Ground-state phase diagram of the 3-state Potts model on the square lattice

The infinite square lattice consists of the integer points (x, y), with metric R² = x² + y². Each site has one of 3 colours s, and H = Σ J δ(sᵢ, sⱼ), counting each pair once, with couplings labelled by symmetry class.

class | R² | example | pairs per site
1 | 1 | (0,0) to (1,0) | 2
2 | 2 | (0,0) to (1,1) | 2
5 | 8 | (0,0) to (2,2) | 2

Bound the ground-state energy per site, E₀, for all real J₁, J₂ and J₅.

With spatial averages P = ⟨δ(sᵢ, sⱼ)⟩, the energy per site is E = 2J₁P₁ + 2J₂P₂ + 2J₅P₅. An inequality that holds in every state of a small cluster can be averaged over all the cluster's symmetry images. That makes it a linear constraint on these moments in any configuration, periodic or not. Below, a, b, c, … are the values on a cluster's sites, in order, and brackets give the classes of their pairs.

On the right triangle a (0,0), b (1,0), c (0,1) [ab, ac in class 1; bc in 2], weights −1, 1, 1 give ⟨Σ N²⟩ = 3 − 4P₁ + 2P₂ ≥ 1, or L₁ = 1 − 2P₁ + P₂ ≥ 0. Here N is the total weight of the sites of one colour, and 3 integers with a given sum have the least Σ N² when as equal as possible.
On the straight row a (0,0), b (1,1), c (2,2) [ab, bc in 2; ac in 5], weights 1, −1, 1 give ⟨Σ N²⟩ = 3 − 4P₂ + 2P₅ ≥ 1, or L₂ = 1 − 2P₂ + P₅ ≥ 0.
On the square a (0,0), b (1,0), c (0,1), d (1,1) [ab, ac, bd, cd in 1; ad, bc in 2], unit weights give ⟨Σ N²⟩ = 4 + 8P₁ + 4P₂ ≥ 4+1+1, or L₃ = −1 + 4P₁ + 2P₂ ≥ 0.

These, with the obvious P₁ ≥ 0, P₂ ≥ 0, P₅ ≥ 0 and 1 − P₅ ≥ 0, enclose a polytope with 9 vertices. As E is linear, its least value at a vertex bounds E₀ from below.

vertex | k with Lₖ = 0 | P₁ | P₂ | P₅ | E
I | 1, 2 | 1 | 1 | 1 | 2J₁ + 2J₂ + 2J₅
II | 1 | 1/2 | 0 | 1 | J₁ + 2J₅
III | 2 | 0 | 1 | 1 | 2J₂ + 2J₅
IV | 1 | 1/2 | 0 | 0 | J₁
V | 1, 2 | 3/4 | 1/2 | 0 | (3J₁ + 2J₂)/2
VI | 3 | 1/4 | 0 | 1 | (J₁ + 4J₅)/2
VII | 3 | 0 | 1/2 | 1 | J₂ + 2J₅
VIII | 3 | 1/4 | 0 | 0 | J₁/2
IX | 2, 3 | 0 | 1/2 | 0 | J₂

Periodic structures realize these:
I: colour 1 everywhere.
II: colour 1 where y ≡ 0 mod 2; otherwise colour 2 (2-site cell).
III: colour 1 where x + y ≡ 0 mod 2; otherwise colour 2 (2-site √2×√2 cell).
IV: colour 1 where y ≡ 0 mod 3; colour 2 for 1; otherwise colour 3 (3-site cell).
V: colour 1 where y ≡ 0, 1 mod 4; otherwise colour 2 (4-site cell).
VI: colour 1 at (0,0); colour 2 at (0,1); otherwise colour 3, with periods (2,0), (0,2) (4-site 2×2 cell).
VII: colour 1 at (0,0); colour 2 at (1,1); otherwise colour 3, with periods (2,0), (0,2) (4-site 2×2 cell).
VIII: colour 1 where 3x + y ≡ 0, 1 mod 6; colour 2 for 2, 3; otherwise colour 3 (6-site cell).
IX: colour 1 where 3x + 2y ≡ 0, 1 mod 6; colour 2 for 2, 3; otherwise colour 3 (6-site cell).

As all 9 are realized, the bound is always exact. A realized vertex is a ground state wherever no adjacent vertex (in brackets) is lower, for example:
III: J₁ ≥ 0 (I), J₂ ≤ 0 (VII), J₂ + 2J₅ ≤ 0 (IX).
IV: J₅ ≥ 0 (II), J₁ + 2J₂ ≥ 0 (V), J₁ ≤ 0 (VIII).
V: J₁ + 2J₂ + 4J₅ ≥ 0 (I), J₁ + 2J₂ ≤ 0 (IV), J₁ ≤ 0 (IX).
VI: J₁ ≥ 0 (II), 2J₂ ≥ J₁ (VII), J₅ ≤ 0 (VIII).
VII: J₂ ≥ 0 (III), J₁ ≥ 2J₂ (VI), J₅ ≤ 0 (IX).
VIII: J₁ ≥ 0 (IV), J₅ ≥ 0 (VI), 2J₂ ≥ J₁ (IX).
IX: J₂ + 2J₅ ≥ 0 (III), J₁ ≥ 0 (V), J₅ ≥ 0 (VII), J₁ ≥ 2J₂ (VIII).

The last table starts from the box in which each moment has its own range, and admits the Lₖ by cluster size. It counts the region's vertices and those that a structure realizes. The searches whose results were kept took 0.2 s.

inequalities | vertices | realized | relative volume
none | 8 | 2 | 2.18
up to 3 sites | 8 | 6 | 1.14
up to 4 sites | 9 | 9 | 1.00